Lattice gas on the bcc lattice, with a hard core, V₄, V₅, V₆ and V₇

The infinite bcc lattice consists of the integer points (x, y, z) with all three coordinates even or all odd, with metric R² = x² + y² + z². Each site has an occupation n = 0 or 1, and H = Σ V nᵢnⱼ, counting each pair once, with couplings labelled by symmetry class. No two particles may form a pair of class 1, 2 or 3.

class | R² | example | pairs per site
1 | 3 | (0,0,0) to (1,1,1) | 4
2 | 4 | (0,0,0) to (2,0,0) | 3
3 | 8 | (0,0,0) to (2,2,0) | 6
4 | 11 | (0,0,0) to (3,1,1) | 12
5 | 12 | (0,0,0) to (2,2,2) | 4
6 | 16 | (0,0,0) to (4,0,0) | 3
7 | 19 | (0,0,0) to (3,3,1) | 12

Bound the least energy per site E₀ at each density θ from 0 to close packing, for (V₄, V₅, V₆, V₇) = (−12, 9, 5, 2), (20, 17, −7, 14), (3, −1, 1, 1), (10, 4, 1, 6) and (5, 1, 1, 3).

With spatial averages θ = ⟨n⟩ and P = ⟨nᵢnⱼ⟩, the energy per site is E = 12V₄P₄ + 4V₅P₅ + 3V₆P₆ + 12V₇P₇. An inequality that holds in every state of a small cluster can be averaged over all the cluster's symmetry images. That makes it a linear constraint on these moments in any configuration, periodic or not. Below, a, b, c, … are the values on a cluster's sites, in order, and brackets give the classes of their pairs. Coexisting domains of two structures attain the chord between their points (θ, E). Kanamori's method proves a chord to be E₀ by writing E minus the chord as a sum of nonnegative terms.

For (−12, 9, 5, 2), E = −144P₄ + 36P₅ + 15P₆ + 24P₇. A search of periodic cells suggests these structures, with moments (θ, P₄, P₅, P₆, P₇):
I: the empty lattice; (0, 0, 0, 0, 0); E = 0
II: particles only where 4x − y + 2z ≡ 0 mod 9 (9-site cell, space group R-3); (1/9, 1/36, 0, 0, 0); E = −4
III: particles only where 2x − y + 5z ≡ 0 mod 16 (8-site cell, space group C2/m); (1/8, 1/32, 1/32, 0, 1/96); E = −25/8

On the 5-site cluster a (0,0,0), b (2,0,0), c (0,2,0), d (2,2,0), e (1,1,3) [ab, ac, ad, bc, bd, cd excluded; ae, be, ce, de in class 4], the integer N = a+b+c+d−e has ⟨N⟩ = 3θ and ⟨N²⟩ = 5θ − 8P₄, so N(N−1) ≥ 0 gives L₁ = θ − 4P₄ ≥ 0.
Chord I–II is exact, as E + 36θ = 36L₁ + 36P₅ + 15P₆ + 24P₇ ≥ 0.
On the 9-site cluster a (0,0,0), b (2,0,0), c (0,2,0), d (2,2,0), e (1,1,1), f (0,0,2), g (2,0,2), k (0,2,2), l (2,2,2), add these lines, whose means follow the arrows:
  −(a + b + c + d + e + f + g + k + l) → −9θ
  al + bk + cg + df → 4P₅
Over 14 allowed states the least sum is −1, so L₂ = 1 − 9θ + 4P₅ ≥ 0.
On a (−1,−1,−1), b (1,−1,−1), c (−1,1,−1), d (1,1,−1), e (0,0,0), f (2,0,0), g (0,2,0), k (2,2,0), l (−1,−1,1), m (1,−1,1), o (−1,1,1), p (1,1,1), r (0,0,2), s (2,0,2), t (0,2,2), u (2,2,2), add:
  −(a + u) − 2(b + c + e + k + l + p + s + t) → −18θ
  2(bk + bs + ck + ct + ls + lt) − (af + ag + ar + du + mu + ou) − 2(dr + fo + gm) → 0, in class 4
  ap + eu → 2P₅
  2(ak + as + at + bt + bu + cs + cu + kl + lu) → 18P₇
Over 80 allowed states the least sum is −2, so L₃ = 1 − 9θ + P₅ + 9P₇ ≥ 0.
Chord II–III is exact, as E − (63θ − 11) = 36L₁ + (25/3)L₂ + (8/3)L₃ + 15P₆ ≥ 0.
On a (−1,−1,−1), b (2,0,0), c (0,2,0), d (1,1,1), e (0,0,2) [bc, bd, be, cd, ce, de excluded; ab, ac, ae in 4; ad in 5], N = b+c+d+e−a has ⟨N⟩ = 3θ and ⟨N²⟩ = 5θ − 6P₄ − 2P₅, so N(N−1) ≥ 0 gives L₄ = θ − 3P₄ − P₅ ≥ 0.
On a (1,1,−1), b (0,0,0), c (2,0,0), d (0,2,0), e (2,2,0), f (1,−1,1), g (−1,1,1), k (1,1,1), l (0,0,2), m (2,0,2), o (0,2,2), add:
  −(a + b + c + d + e + f + g + k + l + m + o) → −11θ
  al + am + ao + cg + df + ef + eg + fo + gm → 9P₄
  co + dm + el → 3P₅
Over 24 allowed states the least sum is −1, so L₅ = 1 − 11θ + 9P₄ + 3P₅ ≥ 0.
Also 1/8 − θ = (3/8)L₄ + (1/8)L₅, so III is close-packed.

So at chemical potential μ the ground state has θ = 1/9 for −36 < μ < 63. A linear program at fixed θ also bounds E₀, starting from the range that the one-site moment leaves each term alone (Fréchet's inequalities). The table gives its bound at the θ of II and III as larger clusters are admitted, and the worst gap there, relative to |E| = 4 of II.

θ | 1/9 | 1/8 | gap
each term alone (Fréchet) | −16 | −18 | 372%
plus L on ≤ 5 sites | −4 | −9/2 | 34%
plus L on ≤ 9 sites | −4 | −27/8 | 6.3%
plus L on ≤ 11 sites | −4 | −27/8 | 6.3%
plus L on ≤ 16 sites | −4 | −25/8 | 0

For (20, 17, −7, 14), E = 240P₄ + 68P₅ − 21P₆ + 168P₇. The candidates are:
I: θ = 0, E = 0
IV: particles only at (0,0,0), with periods (4,0,0), (0,4,0), (0,0,4) (16-site cell, space group Pm-3m); (1/16, 0, 0, 1/16, 0); E = −21/16
V: particles only at (0,0,0), with periods (2,2,2), (2,−2,2), (−2,2,2) (8-site cell, space group Im-3m); (1/8, 0, 1/8, 1/8, 0); E = 47/8

On (0,0,0), (4,0,0) [in class 6], L₆ = ⟨b(1−a)⟩ = θ − P₆ ≥ 0.
Chord I–IV is exact, as E + 21θ = 21L₆ + 240P₄ + 68P₅ + 168P₇ ≥ 0.
On a (−1,−1,−1), b (1,−1,−1), c (−1,1,−1), d (1,1,−1), e (−2,0,0), f (0,0,0), g (2,0,0), k (−2,2,0), l (0,2,0), m (2,2,0), o (−1,−1,1), p (1,−1,1), r (−1,1,1), s (1,1,1), t (−2,0,2), u (0,0,2), v (2,0,2), w (−2,2,2), β (0,2,2), γ (2,2,2), add:
  −(e + g + k + m + t + v) − 2(a + b + c + d + f + l + o + p + r + s + u + β) → −30θ
  2(al + au + bl + bu + cu + cβ + du + dβ + lo + lp + oβ + pβ) + ag + ak + at + be + bm + bv + cg + cm + ct + de + dk + dv + ep + es + go + gr + ko + ks + mp + mr + ov + pt + rv + st → 48P₄
  2(as + br + cp + do) + eβ + fw + fγ + gβ + ku + lt + lv + mu → 16P₅
  −2wγ → −2P₆
  2(aw + aβ + bβ + bγ + cγ + dw + oγ + pw) + am + av + bk + bt + cv + dt + kp + mo → 24P₇
Over 215 allowed states the least sum is −2, so L₇ = 1 − 15θ + 24P₄ + 8P₅ − P₆ + 12P₇ ≥ 0.
Chord IV–V is exact, as E − (115θ − 17/2) = (25/2)L₆ + (17/2)L₇ + 36P₄ + 66P₇ ≥ 0.
So θ = 1/16 for −21 < μ < 115.

For (3, −1, 1, 1), E = 36P₄ − 4P₅ + 3P₆ + 12P₇. The candidates are:
I: θ = 0, E = 0
VI: particles only at (0,0,0), (2,2,2), with periods (4,4,0), (4,0,4), (0,4,4) (32-site cell, space group Fd-3m); (1/16, 0, 1/32, 0, 0); E = −1/8
V: θ = 1/8, E = −1/8

On (−2,0,0), (2,0,0), (0,2,2) [ac, bc in 5; ab in 6], (a+b−c)(a+b−c−1) ≥ 0 gives L₈ = θ − 2P₅ + P₆ ≥ 0.
Chord I–VI is exact, as E + 2θ = 2L₈ + 36P₄ + P₆ + 12P₇ ≥ 0.
On a cluster of 19 sites, optimized weights (not listed), checked on all 345 allowed states, give L₉ = 1 − 5θ + 28P₄ − 18P₅ + 15P₆ − 5P₇ ≥ 0.
Chord VI–V is not proved: E + 1/7 = (5/7)L₈ + (1/7)L₉ + 32P₄ + (1/7)P₆ + (89/7)P₇ ≥ 0 falls 1/56 short, at moments (1/14, 0, 1/28, 0, 0) for which no structure was found.
At θ = 1/16 the linear program's bound, with Fréchet's inequalities always kept, drops from −1/8 to −13/80 without L₈. No other single L matters there.

For (10, 4, 1, 6), E = 120P₄ + 16P₅ + 3P₆ + 72P₇. The candidates are:
I: θ = 0, E = 0
VII: particles only where 4x + y + 2z ≡ 0 mod 18 (18-site cell, space group R-3); (1/18, 0, 0, 0, 0); E = 0
VIII: particles only at (0,0,0), with periods (4,0,0), (2,4,0), (2,0,4) (16-site cell, space group I4/mmm); (1/16, 0, 0, 1/48, 0); E = 1/16
IX: particles only where 4x + y + 2z ≡ 0 mod 14 (14-site cell, space group R-3); (1/14, 0, 1/56, 0, 0); E = 2/7
V: θ = 1/8, E = 19/8

Chord I–VII is exact, as E = 120P₄ + 16P₅ + 3P₆ + 72P₇ ≥ 0.
On a (0,0,−2), b (2,0,−2), c (−1,−1,−1), d (1,−1,−1), e (−1,1,−1), f (1,1,−1), g (0,−2,0), k (2,−2,0), l (−2,0,0), m (0,0,0), o (2,0,0), p (0,2,0), r (2,2,0), s (−1,−1,1), t (1,−1,1), u (−1,1,1), v (1,1,1), w (3,1,1), β (0,0,2), γ (2,0,2), ζ (0,2,2), add:
  5l + 2ζ − 4(a + b + c + d + e + f + g + k + m + o + p + r + s + t + u + v + w + β + γ) → −69θ
  4(as + at + au + av + bc + be + bt + bv + bw + ck + co + cp + cβ + dp + dr + dβ + dγ + eg + eo + er + eβ + fg + fk + fβ + fγ + gu + gv + ks + kv + kw + mw + os + ou + ps + pt + pw + rt + ru + sγ + uγ + wβ) → 164P₄
  6(ak + bg) + 4(ar + bp + cv + du + dw + et + fs + gγ + kβ + pγ + rβ) − 2oζ → 54P₅
  9(bγ + kr) + 4(aβ + gp + uw) − 5lo → 25P₆
  4(aw + bs + bu + cr + cγ + ek + eγ + gw + ku + rs) − 2dζ → 38P₇
  4(aγ + bβ + ew + gr + kp + sw) − 2(aζ + gζ) − 5(bl + kl + lr + lγ) → 0, in a further class 8, with R² = 20
  4cw − 2(bζ + kζ) → 0, in a further class 9, with R² = 24
Over 296 allowed states the least sum is −4, so L₁₀ = 4 − 69θ + 164P₄ + 54P₅ + 25P₆ + 38P₇ ≥ 0.
On a (−1,−1,−1), b (1,−1,−1), c (3,−1,−1), d (−1,1,−1), e (1,1,−1), f (3,1,−1), g (0,−2,0), k (2,−2,0), l (0,0,0), m (2,0,0), o (0,2,0), p (2,2,0), r (−1,−1,1), s (1,−1,1), t (3,−1,1), u (−1,1,1), v (1,1,1), w (3,1,1), β (0,−2,2), γ (2,−2,2), ζ (0,0,2), η (2,0,2), κ (0,2,2), ξ (2,2,2), add:
  −(a + c + d + f + g + k + o + p + r + t + u + w + β + γ + κ + ξ) − 2(b + e + l + m + s + v + ζ + η) → −32θ
  2(bζ + bη + eζ + eη) + ak + am + ao + aβ + aζ + bo + bp + bβ + bγ + cg + cl + cp + cγ + cη + dg + dm + dp + dζ + dκ + eg + ek + eκ + eξ + fk + fl + fo + fη + fξ + gt + gu + gv + kr + kv + kw + lt + lw + mr + mu + or + os + ow + ps + pt + pu + rγ + rη + rκ + sκ + sξ + tβ + tζ + tξ + uβ + uη + uξ + vβ + vγ + wγ + wζ + wκ → 68P₄
  av + bu + bw + cv + ds + er + et + fs + gη + kζ + lγ + lξ + mβ + mκ + oη + pζ → 16P₅
  aγ + aη + aκ + bκ + bξ + cβ + cζ + cξ + dβ + dη + dξ + eβ + eγ + fγ + fζ + fκ → 16P₇
Over 563 allowed states the least sum is −2, so L₁₁ = 1 − 16θ + 34P₄ + 8P₅ + 8P₇ ≥ 0.
Chord VII–VIII is not proved: E − (9θ − 21/40) = (3/25)L₁₀ + (9/200)L₁₁ + (9879/100)P₄ + (229/25)P₅ + (1677/25)P₇ ≥ 0 falls 1/40 short, at moments (1/16, 0, 0, 1/80, 0) for which no structure was found.
Chord VIII–IX is not proved: E − (25θ − 61/40) = (3/25)L₁₀ + (209/200)L₁₁ + (6479/100)P₄ + (29/25)P₅ + (1477/25)P₇ ≥ 0 falls 1/40 short, at moments (1/16, 0, 0, 1/80, 0) for which no structure was found.
On a (1,1,−1), b (0,0,0), c (2,0,0), d (0,2,0), e (2,2,0), f (1,−1,1), g (−1,1,1), k (1,1,1), l (3,1,1), m (1,3,1), o (0,0,2), p (2,0,2), r (0,2,2), s (2,2,2), t (1,1,3), add:
  −(a + b + c + d + e + f + g + k + l + m + o + p + r + s + t) → −15θ
  ao + ap + ar + as + bl + bm + bt + cg + cm + ct + df + dl + dt + ef + eg + et + fr + fs + gp + gs + lo + lr + mo + mp → 24P₄
  bs + cr + dp + eo → 4P₅
  at + fm + gl → 3P₆
Over 47 allowed states the least sum is −1, so L₁₂ = 1 − 15θ + 24P₄ + 4P₅ + 3P₆ ≥ 0.
Chord IX–V is exact, as E − (39θ − 5/2) = (3/2)L₁₁ + L₁₂ + 45P₄ + 60P₇ ≥ 0.

For (5, 1, 1, 3), E = 60P₄ + 4P₅ + 3P₆ + 36P₇. The candidates are:
I: θ = 0, E = 0
VII: θ = 1/18, E = 0
IX: θ = 1/14, E = 1/14
V: θ = 1/8, E = 7/8

Chord I–VII is exact, as E = 60P₄ + 4P₅ + 3P₆ + 36P₇ ≥ 0.
On a cluster of 26 sites, optimized weights (not listed), checked on all 831 allowed states, give L₁₃ = 3 − 52θ + 154P₄ + 48P₅ + 24P₆ + 28P₇ ≥ 0.
Chord VII–IX is not proved: E − ((9/2)θ − 131/504) = (1/63)L₁₀ + (11/168)L₁₃ + (11923/252)P₄ + (65/63)P₆ + (4229/126)P₇ ≥ 0 falls 5/504 short, at moments (5/84, 0, 1/504, 0, 0) for which no structure was found.
Chord IX–V is exact, as E − (15θ − 1) = L₁₂ + 36P₄ + 36P₇ ≥ 0.

The searches whose results were kept took 3 s, with candidate clusters and inequalities already listed.